First hole band in a continuum model of MoTe₂/WSe₂ at 0°

Take a moiré period of 5.0 nm and a mass of 0.6 mₑ, rounded so that a wave p = (h, j), in reciprocal vectors 60° apart, costs 134|p|² = 134(h² + hj + j²) meV. Summing over g = (1, 0), (−1, 1), (0, −1), and with illustrative couplings, one valley's holes see −30 Σ cos(g·r + 95°). K is (1/3, 1/3). With bands E₁(k) ≤ E₂(k) ≤ …, bound the first one's width W and the gap Δ = min E₂ − max E₁.

Bounds not marked as approximate are rounded outwards (lower ones down, upper ones up), scaled squared distances up and margins down. Percentages and bounds on W and Δ come from the printed numbers.

The potential is at least −81.6, so H ≥ 134|p|² − 81.6. Using that on the waves beyond a cutoff, in the Schur complement, gives a lower matrix to set against Ritz's. At Γ and ±K, combine each wave with its turns by 120°, which takes (1, 0) to (−1, 1), and by 240°, weighted by 1, ωᵐ and ω²ᵐ, with ω = exp(2πi/3). H conserves this rotation index m, and the waves with |p|² ≤ 1/3 give these small matrices:

k | m | diagonal entry | lowest level ≤ | with more waves
Γ | 0 | 0 | 0 | [−10.6, −10.5]
Γ | 1 | – | – | [116.5, 116.6]
Γ | 2 | – | – | [116.5, 116.6]
K | 0 | 134/3 − 30 cos 95° ≈ 47.28 | 47.3 | [45.4, 45.5]
K | 1 | 134/3 − 30 cos 215° ≈ 69.24 | 69.3 | [62.2, 62.3]
K | 2 | 134/3 − 30 cos 335° ≈ 17.48 | 17.5 | [11.1, 11.2]

Time reversal gives −K the levels of K, with m = 1 and 2 exchanged. In the whole zone |k| ≤ 1/√3, and one lower matrix serves for all levels below 110 if the omitted waves lie higher:

waves | omitted waves at least | upper − lower for E₁ and E₂ at the corners
13 | 134(√4 − 1/√3)² − 81.6 ≈ 190 | up to about 3.5
19 | 134(√7 − 1/√3)² − 81.6 ≈ 492 | up to about 0.026
37 | 134(√12 − 1/√3)² − 81.6 ≈ 1035 | up to about 2.2×10⁻⁵

The symmetry k → −k, the rotations and a mirror with complex conjugation leave 1/12 of the zone, a triangle with corners Γ = (0, 0), M = (1/2, 0) and K = (1/3, 1/3). Cut it into cells, and let μ ≤ E₁ be the lower matrix's least eigenvalue. For any point c, μ − 134|k − c|² is concave in k, so its least value at the corners bounds the whole cell. With rounded entries, four triangles give E₁ ≥ −10.9:

corners | μ there | c | 134 × squared distance to c | least difference
Γ, (1/4, 0), (1/12, 1/12) | −10.6, −3.8, −8.2 | (0.02, 0) | 0.1, 7.1, 2.2 | −10.9
(1/12, 1/12), (1/4, 0), (1/6, 1/6) | −8.2, −3.8, −1.7 | (1/12, 1/12) | 0, 2.8, 2.8 | −8.2
(1/6, 1/6), M, K | −1.7, 7.7, 11.1 | (0.19, 0.15) | 0.1, 9.7, 10.8 | −2.0
(1/4, 0), M, (1/6, 1/6) | −3.8, 7.7, −1.7 | (0.24, 0.02) | 0.1, 8.5, 2.2 | −3.9

From above, freeze each cell's lowest state at its centre. Its energy is convex in k, so the corners prove E₁ ≤ 17.4:

corners | frozen state's energy there
Γ, M, (1/6, 1/6) | −8.0, 17.4, −1.3
(1/6, 1/6), (1/3, 1/12), (1/4, 1/4) | −0.9, 4.3, 7.9
(1/4, 1/4), (1/3, 1/12), K | 7.4, 6.0, 15.9
(1/3, 1/12), M, K | 6.5, 9.5, 16.1

E₂ is bounded from below like E₁, after adding to the lower matrix a large multiple of the projector on the centre's lowest state, which has rank one. Conversely, E₁ ≤ −10.50202 at Γ, E₁ ≥ 11.11970 at K and E₂ ≤ 41.60687 at M, so Δ ≤ 30.48717 and W ≥ 21.62172. The slack is the distance to that, as a share of it. Now bisect the worst cell repeatedly, each half keeping its parent's bound if that is better. Here the corner values and distances aren't rounded.

triangles, at most | min E₁ ≥ | max E₁ ≤ | min E₂ ≥ | W ≤ | slack | time
4 | −10.6 | 17.4 | 36.9 | 28.0 | 29% | 0.1 s
16 | −10.51 | 11.45 | 41.49 | 21.96 | 1.6% | 0.4 s
64 | −10.50205 | 11.11972 | 41.60685 | 21.62177 | 0.00023% | 1.3 s

So 21.62172 ≤ W ≤ 21.62177 and 30.48713 ≤ Δ ≤ 30.48717 meV. The band is isolated, with Δ/W ≥ 1.4, and has m = 0, 2 and 1 at Γ, K and −K.

As the amplitude varies from its 30 meV, these are the lowest state's m and the least margin by which it lies below the next:

amplitude | Γ | K | −K
2 | 0, by 132 | 2, by 2.0 | 1, by 2.0
6 | 0, by 128 | 2, by 6.1 | 1, by 6.1
20 | 0, by 120 | 2, by 22 | 1, by 22
60 | 0, by 135 | 2, by 73 | 1, by 73